Concavity in a coupling for atoms coupled to cavities on two triangles that share a side

The bonds ⟨ij⟩ are 1–2, 1–3, 2–3, 2–4, 3–4. N bosonic excitations hop by −Σ t(bᵢ†bⱼ + bⱼ†bᵢ). On sites 1 and 4 a two-level atom holds at most one, at energy δ, and elsewhere a cavity holds any number, at energy 0. Bound the lowest eigenvalue E(δ) over the whole range given, and at its midpoint the ground-state mean O of dH/dδ, which is the number of excited atoms.
  (a) N = 4; t = 2; −2 ≤ δ ≤ 4
  (b) N = 4; t = 1; 1 ≤ δ ≤ 7
  (c) N = 4; t = 1; 1 ≤ δ ≤ 3

Bounds are rounded outwards (lower ones down, upper ones up). Percentages come from the rounded numbers as printed.

(a) Use the symmetric wavefunction ψ of the N positions, labelled by the sites' occupations. A hop from a site with n bosons then carries a factor n. No off-diagonal element is positive, so by Perron–Frobenius some ground state is nonnegative and has every symmetry. Up to the site permutations (1 4) and (2 3), the amplitudes (with their weights) are ψ₁ on 1300 (16), ψ₂ on 1210 (48), ψ₃ on 1201 (24), ψ₄ on 1111 (24), ψ₅ on 0400 (2), ψ₆ on 0310 (8), ψ₇ on 0220 (6). The weight w counts the configurations that share an amplitude, times N!/Π nᵢ!. H is symmetric for the squared norm Σ wψ², and ⟨H⟩ = Σ wψ(Hψ)/Σ wψ². On the amplitudes, H acts as
  (Hψ)₁ = δψ₁ − 6ψ₂ − 6ψ₃ − 2ψ₅ − 2ψ₆
  (Hψ)₂ = −2ψ₁ + (−4 + δ)ψ₂ − 2ψ₃ − 4ψ₄ − 2ψ₆ − 2ψ₇
  (Hψ)₃ = −4ψ₁ − 4ψ₂ + 2δψ₃ − 4ψ₄
  (Hψ)₄ = −8ψ₂ − 4ψ₃ + 2δψ₄
  (Hψ)₅ = −16ψ₁ − 8ψ₆
  (Hψ)₆ = −4ψ₁ − 12ψ₂ − 2ψ₅ − 6ψ₇
  (Hψ)₇ = −16ψ₂ − 8ψ₆

For any positive ψ, the lowest level is a weighted average of the entry-by-entry ratios Hψ/ψ, as the overlap of ψ with that nonnegative ground state shows. So the least ratio is a lower bound (Barta). Barta's bound at the two ends:
  at δ = −2, ψ = (37, 37, 28, 28, 56, 56, 56) gives Hψ = (−688, −688, −520, −520, −1040, −1040, −1040) and E ≥ −688/37 ≥ −18.60
  at δ = 4, ψ = (23, 23, 10, 10, 57, 57, 57) gives Hψ = (−334, −334, −144, −144, −824, −824, −824) and E ≥ −334/23 ≥ −14.53
A minimum of linear functions is concave, so in between E lies above the chord through these bounds: E ≥ −17.244 + 0.678δ, with its left end kept and its slope rounded down.

The trial state (7, 7, 4, 4, 14, 14, 14) gives
  E ≤ [−13664 − 40992 − 6912 − 6912 − 6272 − 25088 − 18816 + (784 + 2352 + 768 + 768)δ]/(784 + 2352 + 384 + 384 + 392 + 1568 + 1176) = (−118656 + 4672δ)/7040,
so −16.566 ≤ E(1) ≤ −16.19. The midpoint's ground state is a trial state at both ends, so E(midpoint ± s) ≤ E(midpoint) ± sO. Thus (−14.53 + 16.19)/3 ≤ O ≤ (−16.19 + 18.6)/3, or 0.553 ≤ O ≤ 0.804. Numerically (uncertified) E(1) ≈ −16.193 and O ≈ 0.674, so the range is 37% of |O|.

(b) Now
  (Hψ)₁ = δψ₁ − 3ψ₂ − 3ψ₃ − ψ₅ − ψ₆
  (Hψ)₂ = −ψ₁ + (−2 + δ)ψ₂ − ψ₃ − 2ψ₄ − ψ₆ − ψ₇
  (Hψ)₃ = −2ψ₁ − 2ψ₂ + 2δψ₃ − 2ψ₄
  (Hψ)₄ = −4ψ₂ − 2ψ₃ + 2δψ₄
  (Hψ)₅ = −8ψ₁ − 4ψ₆
  (Hψ)₆ = −2ψ₁ − 6ψ₂ − ψ₅ − 3ψ₇
  (Hψ)₇ = −8ψ₂ − 4ψ₆

Barta's bound at the two ends:
  at δ = 1, ψ = (27, 27, 14, 14, 57, 57, 57) gives Hψ = (−210, −210, −108, −108, −444, −444, −444) and E ≥ −148/19 ≥ −7.79
  at δ = 7, ψ = (13, 13, 3, 3, 59, 59, 59) gives Hψ = (−75, −75, −16, −16, −340, −340, −340) and E ≥ −75/13 ≥ −5.77
The chord gives E ≥ −8.126 + 0.336δ, with its left end kept and its slope rounded down.

The trial state (3, 3, 1, 1, 10, 10, 10) gives
  E ≤ [−1536 − 4608 − 336 − 336 − 1280 − 5120 − 3840 + (144 + 432 + 48 + 48)δ]/(144 + 432 + 24 + 24 + 200 + 800 + 600) = (−17056 + 672δ)/2224,
so −6.782 ≤ E(4) ≤ −6.46. The ends then give (−5.77 + 6.46)/3 ≤ O ≤ (−6.46 + 7.79)/3, or 0.230 ≤ O ≤ 0.444. Numerically E(4) ≈ −6.462 and O ≈ 0.311, so the range is 69% of |O|.

(c) Now
  (Hψ)₁ = δψ₁ − 3ψ₂ − 3ψ₃ − ψ₅ − ψ₆
  (Hψ)₂ = −ψ₁ + (−2 + δ)ψ₂ − ψ₃ − 2ψ₄ − ψ₆ − ψ₇
  (Hψ)₃ = −2ψ₁ − 2ψ₂ + 2δψ₃ − 2ψ₄
  (Hψ)₄ = −4ψ₂ − 2ψ₃ + 2δψ₄
  (Hψ)₅ = −8ψ₁ − 4ψ₆
  (Hψ)₆ = −2ψ₁ − 6ψ₂ − ψ₅ − 3ψ₇
  (Hψ)₇ = −8ψ₂ − 4ψ₆

Barta's bound at the two ends:
  at δ = 1, ψ = (27, 27, 14, 14, 57, 57, 57) gives Hψ = (−210, −210, −108, −108, −444, −444, −444) and E ≥ −148/19 ≥ −7.79
  at δ = 3, ψ = (18, 18, 7, 7, 51, 51, 51) gives Hψ = (−123, −123, −44, −44, −348, −348, −348) and E ≥ −41/6 ≥ −6.84
The chord gives E ≥ −8.265 + 0.475δ.

The trial state (5, 5, 2, 2, 12, 12, 12) gives
  E ≤ [−3600 − 10800 − 1152 − 1152 − 2112 − 8448 − 6336 + (400 + 1200 + 192 + 192)δ]/(400 + 1200 + 96 + 96 + 288 + 1152 + 864) = (−33600 + 1984δ)/4096,
so −7.315 ≤ E(2) ≤ −7.23. The ends then give (−6.84 + 7.23) ≤ O ≤ (−7.23 + 7.79), or 0.390 ≤ O ≤ 0.560. Numerically E(2) ≈ −7.239 and O ≈ 0.481, so the range is 35% of |O|.